Completing the square for Li₃H⁹⁺ as a piece of the face-centred cubic lattice

Nuclei 1–4, of charges 3, 3, 3, 1, are fixed at (0,0,0), (0,2,0), (1,1,0) and (2,1,1), in units of 1/√2. An electron in ℝ³, at distances r₁, …, r₄ from them, has H = −½Δ − 3/r₁ − 3/r₂ − 3/r₃ − 1/r₄ in atomic units. We bound its ground energy E from below by an inequality that holds point by point.

Bounds are rounded outwards (lower ones down, upper ones up). Gaps, and the percentages of them closed, come from the printed numbers.

For any real vector field F, ‖∇ψ + Fψ‖² ≥ 0 shows that E is at least the infimum of W = V + ½div F − ½|F|², V being H's potential. With unit vectors uᵢ pointing away from the nuclei, div uᵢ = 2/rᵢ. So F = 3u₁ + 3u₂ + 3u₃ + u₄ cancels V exactly, but reaches |F| = 10 far away and proves only E ≥ −50.

The point group Cs makes the sites within {1,2} equivalent. The distances are
site | to 1 | to 2 | to 3 | to 4
1 | 0 | 1.41 | 1 | 1.73
3 | 1 | 1 | 0 | 1
4 | 1.73 | 1.73 | 1 | 0

Keep those cusps but let F = Σ fᵢuᵢ weaken with tᵢ = rᵢ/(rᵢ + 1). Then V + ½div F = Σ [(fᵢ − Zᵢ)/rᵢ + ½uᵢ·∇fᵢ], Zᵢ being the charges. Tuning the coefficients, and then searching among round ones nearby, gives
f₁ = 3 − 3.5t₁ − 5t₁² + 1.5t₁t₂ + 4t₁t₃ − 0.5t₁t₄,
f₃ = 3 − 9t₃ − 6.5t₃² + 8t₃(t₁+t₂) + 4t₃t₄,
f₄ = 1 − 3t₄² − 0.5t₄(t₁+t₂) + 1.5t₄t₃,
and the others by symmetry. Far away every t is 1, so Σ fᵢ = 2×(−0.5) + 7.5 + (−1.5) = 5 and W = −12.5. At some nearer points, in floating point, with W from the two rounded columns before it:
point | all tᵢ | all fᵢ | V + ½div F | ½F² | W
centroid | 0.47 0.47 0.20 0.51 | 0.81 0.81 2.86 0.14 | −9.537 | 3.285 | −12.822
midway 1–3 | 0.33 0.53 0.33 0.57 | 1.89 0.58 2.33 0.07 | −9.928 | 0.403 | −10.331
midway 3–4 | 0.57 0.57 0.33 0.33 | 0.54 0.54 2.76 0.64 | −6.432 | 4.364 | −10.796
midway 1–2 | 0.41 0.41 0.41 0.61 | 1.51 1.51 1.92 0.001 | −9.458 | 1.839 | −11.297
midway 1–4 | 0.46 0.57 0.33 0.46 | 1.21 0.41 2.65 0.35 | −7.478 | 4.869 | −12.347
At a nucleus W stays finite, but can depend on the direction of approach: −12.45 ± 0.17 at 1, −11.94 ± 0.28 at 3 and −9.34 ± 2.38 at 4. The lowest value that a search finds is −13.23, at the distances 0.97, 0.97, 0.35, 0.91 from the nuclei. Points prove nothing between them, so interval arithmetic covers space, up to symmetry, with about 40000 boxes, and proves W ≥ −13.3 in all of them and beyond. Hence E ≥ −13.3.

W is concave in the coefficients, so tuning them is a convex problem. The proved floors below come from unrounded coefficients, tuned with a penalty on their size and a margin far away to spare boxes; the last column is the optimum without those, on sample points and uncertified. If ten million boxes give no proof, the penalty is raised, and the table counts only the last try. Gaps are measured from the top of −12.043 ≤ E ≤ −11.996, which 12 Sturmian shells give in 1.6 s.
terms in fᵢ | coefficients | E ≥ | gap/(−E) | boxes | time | optimum
tᵢ | 3 | −20.7 | 73% | 2000 | 0.8 s | −20.5
up to tᵢ² | 6 | −19.2 | 60% | 7000 | 0.3 s | −18.9
up to tᵢ⁴ | 12 | −13.9 | 16% | 70000 | 0.5 s | −13.8
up to tᵢ², tᵢtⱼ | 13 | −12.99 | 8.3% | 100000 | 2.9 s | −12.97
up to tᵢ³, tᵢtⱼ | 16 | −12.77 | 6.5% | 200000 | 1.9 s | −12.74
up to tᵢ⁴, tᵢtⱼ, tᵢ²tⱼ, tᵢtⱼ² | 33 | −12.3 | 2.5% | 2000000 | 8.6 s | −12.28

From the optimum −18.9, two more powers of tᵢ close 74% of the gap, and the products tᵢtⱼ instead close 86%. In the second row, 52% of the optimum's Lagrange multipliers sit within 0.05 of {1,2}, where W swings over −13.62 ± 5.28 with the direction. With the products that swing is ± 0.71. Leaving out one product and its symmetric partners lowers the optimum −12.97 to −14.25 for t₁t₃ (1 apart) and −13.26 for t₃t₄ (1 apart), but widens the fourth row's optimal gap by under a fifth for t₁t₂ (1.41 apart) or t₁t₄ (1.73 apart).